Extended Bose–Hubbard model on the hyperkagome lattice at fixed chemical potential: moment bootstrap

Each site of the infinite hyperkagome lattice (corner-sharing triangles in three dimensions) holds any number of bosons, n = b†b. A site has 4 neighbours.
H = −Σ_⟨ij⟩ (b_i†b_j + h.c.) + 4 Σ_⟨ij⟩ n_i n_j + 15 Σ n_i(n_i − 1) − 21 Σ n_i.
Bound e, the lowest energy per site over all particle numbers.

Bounds and proved ranges are rounded outwards (lower ends down, upper ends up). Gaps come from the rounded bounds.

For a first lower bound, dropping (b_i − b_j)†(b_i − b_j) ≥ 0 and n_i n_j ≥ 0 from every bond leaves 15n(n − 1) − 25n on each site. For n = 0, 1, 2, … this convex function starts 0, −25, −20, 15, so e ≥ −25.

Trial states give the upper bounds −13.012 from a mean-field product with ⟨n⟩ = 0.97 and |⟨b⟩| = 0.24; −13.172 from a product of clusters of 3 sites. A pair gas starts from n = 1 everywhere, with energy −13. Exciting a bond to the normalized first-order correction to its two sites costs Δ = 26, with matrix element τ = 2. Let ψ be the square root of a distribution that excites disjoint bonds with weight y² each, y = 0.074. As ψ ≥ 0 and no off-diagonal element of H is positive, other hops can be dropped, and a bond that is excited with probability w adds at most w(Δ − 2τ/y). The monomer–dimer recursion gives w ≥ 0.005275. With 2 bonds per site that adds at most −0.295, so e ≤ −13.295.

The bootstrap works with the moments of a large periodic lattice's ground state, which stays a ground state when averaged over the space group, complex conjugation and the global phase. Let 1 be a neighbour of site 0, and average over the choices. Then
e = −21⟨n⟩ + 15⟨b†²b²⟩ − 4⟨b₀†b₁⟩ + 8⟨n₀n₁⟩.
Minimizing this under constraints that the ground state obeys gives a lower bound. For any operators O, the matrix ⟨O†O′⟩ is positive (positivity), and ⟨[H, O]⟩ = 0 (stationarity). As no O can lower the energy, the matrix G(O, O′) = ½⟨O†[H, O′] + O′†[H, O]⟩ is positive too (stability). For example,
G(b, b) = 21⟨n⟩ − 30⟨b†²b²⟩ + 4⟨b₀†b₁⟩ − 16⟨n₀n₁⟩
G(b†, b†) = −21 + 55⟨n⟩ + 30⟨b†²b²⟩ − 4⟨b₀†b₁⟩ + 16⟨n₀n₁⟩
G(n, n) = 4⟨b₀†b₁⟩
G(b², b²) = 12⟨b†²b²⟩ − 60⟨b†³b³⟩ + 8⟨b₀†²b₀b₁⟩ − 32⟨b₀†²b₁†b₀²b₁⟩
G(b†b², b†b²) = −9⟨b†²b²⟩ − 69⟨b†³b³⟩ − 30⟨b†⁴b⁴⟩ + 8⟨b₀†²b₀b₁⟩ − 16⟨b₀†²b₁†b₀²b₁⟩ + 4⟨b₀†³b₀²b₁⟩ − 16⟨b₀†³b₁†b₀³b₁⟩
G(b†², b†²) = −24 + 376⟨n⟩ + 348⟨b†²b²⟩ + 60⟨b†³b³⟩ − 16⟨b₀†b₁⟩ + 128⟨n₀n₁⟩ − 8⟨b₀†²b₀b₁⟩ + 32⟨b₀†²b₁†b₀²b₁⟩
G(b, b†b²) = −9⟨b†²b²⟩ − 30⟨b†³b³⟩ + 4⟨b₀†²b₀b₁⟩ − 16⟨b₀†²b₁†b₀²b₁⟩

The first rung is positivity for the operators 1, b₀², b₀³, and b, b† and n on site 0 and its 4 neighbours. Later rungs add stationarity and stability, which grow with the moments in use, and these groups of operators with their adjoints (not counting any that the first rung has):
hops (8 operators): b_i†b_j, n_j on bonds at site 0
far (48 operators): b within three steps
two-step (28 operators): b_i†b_k for two-step paths that contain site 0, other than the hops
cubics (42 operators): b_i, n_i b_i, n_i b_j, b_i†b_j² on the hops' bonds
pairs (17 operators): b_i², b_i b_j there
quartics (25 operators): b_i†²b_i², b_i†²b_i b_j, n_i n_j there
integers: ⟨O†(n₀ − m)(n₀ − m − 1)O′⟩ is positive, for m = 0…3 and O of degree 2 or less
Each dual certificate is checked in interval arithmetic. Its residual is controlled by a priori bounds ⟨b†ᵏbᵏ⟩ ≤ 1.9, 1.6, 0.61, 0.20, … for k = 1, 2, …, which follow from G(bᵏ, bᵏ) ≥ 0.

Each row keeps the earlier constraints. Where there was a choice, the first column shows the gap that each candidate would leave, and the best was taken. Gaps to −13.295 are relative to the size of the best trial state's retained hopping energy, which is 0.570.
gap if added | added | moments | largest matrix | e ≥ | gap | seconds (other candidates excluded)
– | first rung | 9 | 6 | −17.001 | 650% | 0.02
– | stationarity and stability | 26 | 6 | −17.001 | 650% | 0.03
hops 210%, far 650%, two-step 329%, cubics 105%, pairs 650%, quartics 650%, integers 351% | cubics | 72 | 26 | −13.895 | 105% | 0.06
hops 86%, far 89%, two-step 87%, pairs 93%, quartics 84%, integers 105% | quartics | 161 | 31 | −13.771 | 84% | 0.1
hops 63%, far 66%, two-step 67%, pairs 72%, integers 57% | integers | 161 | 31 | −13.622 | 57% | 0.1
hops 42%, far 42%, two-step 44%, pairs 55% | hops | 503 | 39 | −13.533 | 42% | 0.6
far 33%, two-step 33%, pairs 41% | far | 1633 | 50 | −13.482 | 33% | 8
two-step 28%, pairs 32% | two-step | 1700 | 67 | −13.453 | 28% | 9
– | pairs | 1702 | 67 | −13.452 | 28% | 9
The last rung has 112 stationarity equations. Its gap is 99% without stability, 53% without quartics, 38% without integers, 37% without cubics, 36% without hops, 33% without far, 32% without two-step, 29% without stationarity and still 28% without pairs.

Some optimal moments of the first and last rungs follow. They are uncertified, and quantities at an optimum use their unrounded values. Extremizing a moment on the last rung, with the energy held below the best trial state's, proves a range for it. A dash marks a first-rung moment that isn't in e, or a range that wasn't calculated.
moment | first rung | last rung | proved range
⟨n⟩ | 1.00 | 0.95 | 0.84 to 1.01
⟨b†²b²⟩ | 0.000 | 0.040 | 0.020 to 0.060
⟨b₀†b₁⟩ | 1.00 | 0.29 | 0.14 to 0.39
⟨n₀n₁⟩ | 1.000 | 0.876 | –
⟨b†³b³⟩ | – | 0.0003 | –
At the last optimum, G(b, b†b²)² ≤ G(b, b) G(b†b², b†b²) reads 0.296² ≤ 5.83 × 0.182. The bounds leave open whether the density is exactly 1. In all, −13.452 ≤ e ≤ −13.295. Fitted to the last rung's moments, the operator A ≈ b₀ + 3.12n₀b₀ − 0.82 Σ_j b_j + 0.56n₀ Σ_j b_j − 0.65 Σ_j n_j b_j has ⟨A†A⟩ = 0.072 before rounding, against 0.95 for its first term alone, so its square is a nearly tight constraint.

With stationarity, stability, cubics, quartics and integers added, at other chemical potentials:
coefficient of Σ n | e ≥ | trial state's e | ⟨n⟩
−6 | −3.14 | −2.47 | 0.30 to 0.63
−27/2 | −7.56 | −6.82 | 0.53 to 0.88
−57/2 | −21.02 | −20.79 | 0.957 to 1.034
−36 | −28.63 | −28.29 | 0.98 to 1.21